Sum-rule bounds on the polarizability of alane

Alane, AlH₃, is trigonal planar, in the yz plane with one bond along z. It has Al–H = 1.59 Å. Ĥ is the Coulomb Hamiltonian of 6 electrons (10 more are frozen) in 6 orbitals: 3a₁′² 2e′⁴ of Hartree–Fock (RHF) in aug-cc-pVDZ, and the 3 virtual combinations spanning their coupled response to an electric field along z. Its rounded integrals define a finite-basis problem, not the continuum one. Energies are in Eh, with totals counted from E(RHF) = −243.633 Eh. The Fock levels are 3a₁′ −0.569 (52% on H), 2e′ −0.430 (70% on H), v₁ 0.162, v₂ 0.200 and v₃ 0.274. Percentages are uncertified weights of orbitals on sets of like atoms and, below, of vectors in excitations i → a of the RHF determinant (only the largest are listed).

ψ is the lowest of 95 ¹A₁ states (in C₂v). An excited state n, at ω above it, has strength s = |⟨n|Z|ψ⟩|², where Z sums the electrons' coordinates. Bound α_zz = 2Σs/ω in atomic units, from the sums m_k = Σsωᵏ, which are expectation values in ψ, and a sharp floor under ω. Bounds are rounded outwards. Widths are taken from the printed bounds; other table entries, intermediate steps and diagnostics use unrounded values.

Z takes ψ into 94 excited ¹A₁ states, as 59% 2e′ → v₁, 30% 2e′ → v₂ and 6.8% 3a₁′ → v₃. The lowest (92% 2e′ → v₁) has ω ≥ Δ = 0.372. Both ψ and Δ come from an untimed diagonalization, and are then verified. The sums are m₀ = 6.44777, m₁ = 2.51536, m₂ = 1.00292 and m₃ = 0.422018. Putting every ω at Δ gives Unsöld's α_zz ≤ 2m₀/Δ = 12.896/0.372 ≈ 34.7. The mean is a₁ = m₁/m₀ = 0.39011, so by convexity α_zz ≥ 12.896/0.39011 ≈ 33.05. With the variance b₁² = m₂/m₀ − a₁² ≈ 0.00336, the worst case is a 2×2 matrix with elements a₁, b₁ and a* that has one level at Δ. That needs a* = 0.372 + 0.00336/(0.39011 − 0.372) ≈ 0.56, so α_zz ≤ 12.896/(0.39011 − 0.00336/0.5573) ≈ 33.58. From m₃ the true element is a₂ ≈ 1.032, and 12.896/(0.39011 − 0.00336/1.032) > 33.333 is a lower bound again. In general the sums through m_2k fix k Lanczos steps, and α_zz = 2m₀/(a₁ − b₁²/(a₂ − b₂²/…)). As the derivatives of 1/ω alternate in sign, this is too low when cut off after a_k (Gauss), and too high when closed by the a* that puts a pole at Δ (Radau):
k | a_k | b_k | a* | α_zz ≥ | ≤ | width/middle
1 | 0.3901 | 0.05793 | 0.5573 | 33.05 | 33.58 | 1.6%
2 | 1.032 | 0.4315 | 0.7645 | 33.333 | 33.421 | 0.26%
3 | 1.039 | 0.3664 | 0.8607 | 33.392 | 33.407 | 0.045%
4 | 1.321 | 0.4934 | 0.9005 | 33.4008 | 33.4033 | 0.0075%

The 4 steps take 0.5 ms. At k = 2, Gauss puts the rounded strengths 6.396 at 0.385 and 0.051 at 1.037, and Radau 5.303 at 0.372, 1.130 at 0.462 and 0.015 at 1.352. The uncertified spectrum's main lines are 4.77 at 0.373 (92% 2e′ → v₁), 1.48 at 0.417 (93% 2e′ → v₂) and 0.0848 at 0.497 (80% 3a₁′ → v₁). Radau's pole at Δ gives 85% of its bound, and the real level 77% of α_zz. The upper side has 21% of the unrounded slack. The oscillator strengths sum to 2m₁ = 5.03, against 6 active electrons.

For comparison, coupled Hartree–Fock with all electrons and all of aug-cc-pVDZ gives α_zz = 32.6 (uncertified). At a frequency ν < 0.372, 2/ω becomes 1/(ω − ν) + 1/(ω + ν). At k = 4, the ν² coefficient of α_zz lies in [227.61, 227.88], and α_zz(ν) in:
ν | k = 1 | k = 2 | k = 4
0.11 | [35.91, 36.68] | [36.29, 36.45] | [36.4056, 36.4127]
0.22 | [48.4, 51.0] | [49.46, 50.19] | [49.949, 50.020]
0.33 | [116, 152] | [125, 144] | [134.8, 140.2]

Changing Al–H from 1.59 Å, with new orbitals:
Al–H | Δ | m₀ | a₁ | b₁ | α_zz at k = 1 | at k = 4
1.40 Å | 0.410 | 5.619 | 0.4278 | 0.0571 | [26.27, 26.62] | [26.4886, 26.4901]
1.90 Å | 0.301 | 8.061 | 0.3263 | 0.0680 | [49.4, 50.9] | [50.4607, 50.4692]
2.10 Å | 0.255 | 9.290 | 0.2875 | 0.0784 | [64.6, 67.9] | [66.998, 67.020]
2.50 Å | 0.172 | 12.24 | 0.2240 | 0.104 | [109, 126] | [121.02, 121.20]

So α_zz rises at each step from 1.40 Å to 2.50 Å.